A donor in a parabolic dot and a tilted magnetic field

The dot has frequency 1 along an axis at sin²θ = 0.36 to z, and 0.25 across it, and B = 0.5 lies along z. In effective atomic units and without spin, H = ½(p + A)² + 0.2x² + 0.03125y² + 0.33125z² + 0.45xz − 1/r, with A = (−0.25y, 0.25x, 0). Enclose E, the lowest level with even parity under inversion, in the 3D continuum.

Bounds, including intermediate ones, are rounded outwards (lower ones down, upper ones up). Gaps and percentages come from the printed numbers.

Expanded, H = H₀ − 1/r with H₀ = ½p² + 0.23125x² + 0.0625y² + 0.33125z² + 0.45xz + 0.25L_z. Its normal modes have Ω⁶ − 1.375Ω⁴ + 0.29453125Ω² − 1/256 = 0, or Ω = 0.11914, 0.49711 and 1.0553. So its spectrum in the sector starts at E₀ ≈ 0.8358.

By the diamagnetic inequality, 0.38(p + A)² − 1/r ≥ −0.5/0.76. The rest of H is at least 0.378, so E ≥ −0.280. Giving 0.245p² to the attraction puts its level n = 1 at −0.5/0.49. Then H₀ − 0.245p² has Ω⁶ − 0.7625Ω⁴ + 0.09102Ω² − 7.386e-6 = 0, or Ω = 0.009011, 0.3848 and 0.7838, so it's at least 0.588. Together, E ≥ −0.433. From above, the trial function e^(−λr) with nℓ, m = 1s, 0 has ⟨H⟩ = 0.5λ² − λ + 0.625/λ², and λ = 1.4 gives E ≤ −0.101.

To prove E ≥ ε, show that H − ε has no negative eigenvalue. For a share t of the kinetic energy, write H − ε = [t(p² + λ²)/2 − 1/r] + W. The bracket is diagonal in the Sturmians, which are Coulomb functions with the common exponent λ and ⟨1/r⟩ = 1. Its entries are tλn − 1, with n = radial nodes + ℓ + 1, so only the first few are negative. If W ≥ 0, then W ≥ WP(PWP)⁻¹PW for any projector P (Aronszajn), and with P on a few Sturmians that leaves a finite matrix. For one function φ, with w = ⟨s, Wφ⟩ on each Sturmian s, the determinant changes sign, so that one negative eigenvalue is lifted, if ⟨φ, Wφ⟩ + Σw²/(tλn − 1) < 0. Sturmians left out of a table have w = 0.

Take t = 0.481, λ = 1.8 and ε = −0.187. Then H₀ − 0.2405p² has Ω⁶ − 0.77375Ω⁴ + 0.09370Ω² − 1.543e-5 = 0, or Ω = 0.01284, 0.3874 and 0.7896, so it's at least 0.59492. That is at least ε + tλ²/2 = 0.59222, so W ≥ 0. For the single Sturmian φ with nℓ, m = 1s, 0, which L_z annihilates,
  Wφ = [0.9342/r − 1.433 + 0.23125x² + 0.0625y² + 0.33125z² + 0.45xz]φ.
The table has each operator's element between s and φ at λ = 1. By scaling, w is their sum with the weights −1.433/1.8 ≈ −0.79611, 0.23125/1.8³ ≈ 0.039652, 0.0625/1.8³ ≈ 0.010717, 0.33125/1.8³ ≈ 0.056799 and 0.45/1.8³ ≈ 0.077160, plus 0.9342 for s = φ.
s (nℓ, m) | overlap | x² | y² | z² | xz | w | tλn − 1 | w²/(tλn − 1)
1s, 0 | 1 | 1 | 1 | 1 | 0 | 0.24526 | −0.1342 | −0.44823
2s, 0 | −√2/2 | −3√2/2 | −3√2/2 | −3√2/2 | 0 | 0.33560 | 0.7316 | 0.15395
3s, 0 | 0 | √3 | √3 | √3 | 0 | 0.18562 | 1.5974 | 0.021569
3d, 2 | 0 | 3/2 | −3/2 | 0 | 0 | 0.043403 | 1.5974 | 0.00118
3d, 1 | 0 | 0 | 0 | 0 | −3/2 | −0.11574 | 1.5974 | 0.0083860
3d, 0 | 0 | −√6/2 | −√6/2 | √6 | 0 | 0.077439 | 1.5974 | 0.0037541
3d, −1 | 0 | 0 | 0 | 0 | 3/2 | 0.11574 | 1.5974 | 0.0083860
3d, −2 | 0 | 3/2 | −3/2 | 0 | 0 | 0.043403 | 1.5974 | 0.00118
4s, 0 | 0 | −1/2 | −1/2 | −1/2 | 0 | −0.053584 | 2.4632 | 0.00117
4d, 2 | 0 | −√6/4 | √6/4 | 0 | 0 | −0.017719 | 2.4632 | 1.27e-4
4d, 1 | 0 | 0 | 0 | 0 | √6/4 | 0.047251 | 2.4632 | 9.06e-4
4d, 0 | 0 | 1/2 | 1/2 | −1 | 0 | −0.031615 | 2.4632 | 4.06e-4
4d, −1 | 0 | 0 | 0 | 0 | −√6/4 | −0.047251 | 2.4632 | 9.06e-4
4d, −2 | 0 | −√6/4 | √6/4 | 0 | 0 | −0.017719 | 2.4632 | 1.27e-4
The last column and ⟨φ, Wφ⟩ = 0.24526 add up to −9.2e-4 < 0. That lifts the bracket's only negative entry, so E ≥ −0.187.

Now P takes all Sturmians with n ≤ N. The upper bound is Rayleigh–Ritz's in the same shells, with its own λ, and both are checked in interval arithmetic.
N | functions | λ | t | lower | upper | gap/binding | seconds, given λ
1 | 1 | 1.8 | 0.481 | −0.187 | −0.101 | 0.085 | 0.02
2 | 2 | 2.3 | 0.325 | −0.1799 | −0.134 | 0.046 | 0.02
3 | 8 | 2 | 0.406 | −0.1737 | −0.1628 | 0.011 | 0.02
5 | 29 | 2 | 0.4056 | −0.17128 | −0.17070 | 5.8e-4 | 0.05
7 | 72 | 3 | 0.2034 | −0.171094 | −0.171028 | 6.6e-5 | 0.1
10 | 190 | 3 | 0.2034 | −0.17106747 | −0.17106581 | 1.6e-6 | 0.6
14 | 504 | 4 | 0.1193 | −0.171066580 | −0.171066535 | 4.5e-8 | 5
With E₀ ≈ 0.83578132199, the binding energy obeys 1.006847856 ≤ E₀ − E ≤ 1.006847902, and relative gaps use its lower end. The earlier lower bounds fall short of the best upper one by 11% (diamagnetic inequality), 26% (shared kinetic energy) and 1.6% (one-function projection).

Perturbation theory from −1/2 adds 0.625 at first order, and −1075/768 (ℓ = 0) and −1061/1536 (ℓ = 2) at second order. Its total, −1.97, is below the best lower bound by 179% of the binding energy.

Keeping only the lowest angular momenta, at N = 7 and the same λ, with t searched afresh:
max ℓ | its weight in ψ at N = 14 (uncertified) | lower | upper
0 | 0.9836 | −0.1771 | −0.140
2 | 0.0159 | −0.17128 | −0.1695
4 | 4.9e-4 | −0.171100 | −0.17095

The best Ritz function's moments (uncertified), with the first trial's in brackets, are ⟨1/r⟩ ≈ 1.31 (1.40), ⟨x²⟩ ≈ 0.481 (0.510), ⟨y²⟩ ≈ 0.560 (0.510), ⟨z²⟩ ≈ 0.436 (0.510), ⟨xz⟩ ≈ −0.108 (0) and ⟨L_z⟩ ≈ −0.00515 (0).

Other levels, bounded the same way:
sector | level | lower | upper | level − E ≥ | ≤
odd ℓ | 1 | 0.4374 | 0.4376 | 0.6084 | 0.6087

Varying B:
B | E₀ | binding at least | at most
0.175 | 0.7618 | 0.9617 | 0.9619
0.35 | 0.7947 | 0.9823 | 0.9824
0.5 | 0.8358 | 1.0068 | 1.0069
0.7 | 0.9033 | 1.0446 | 1.0448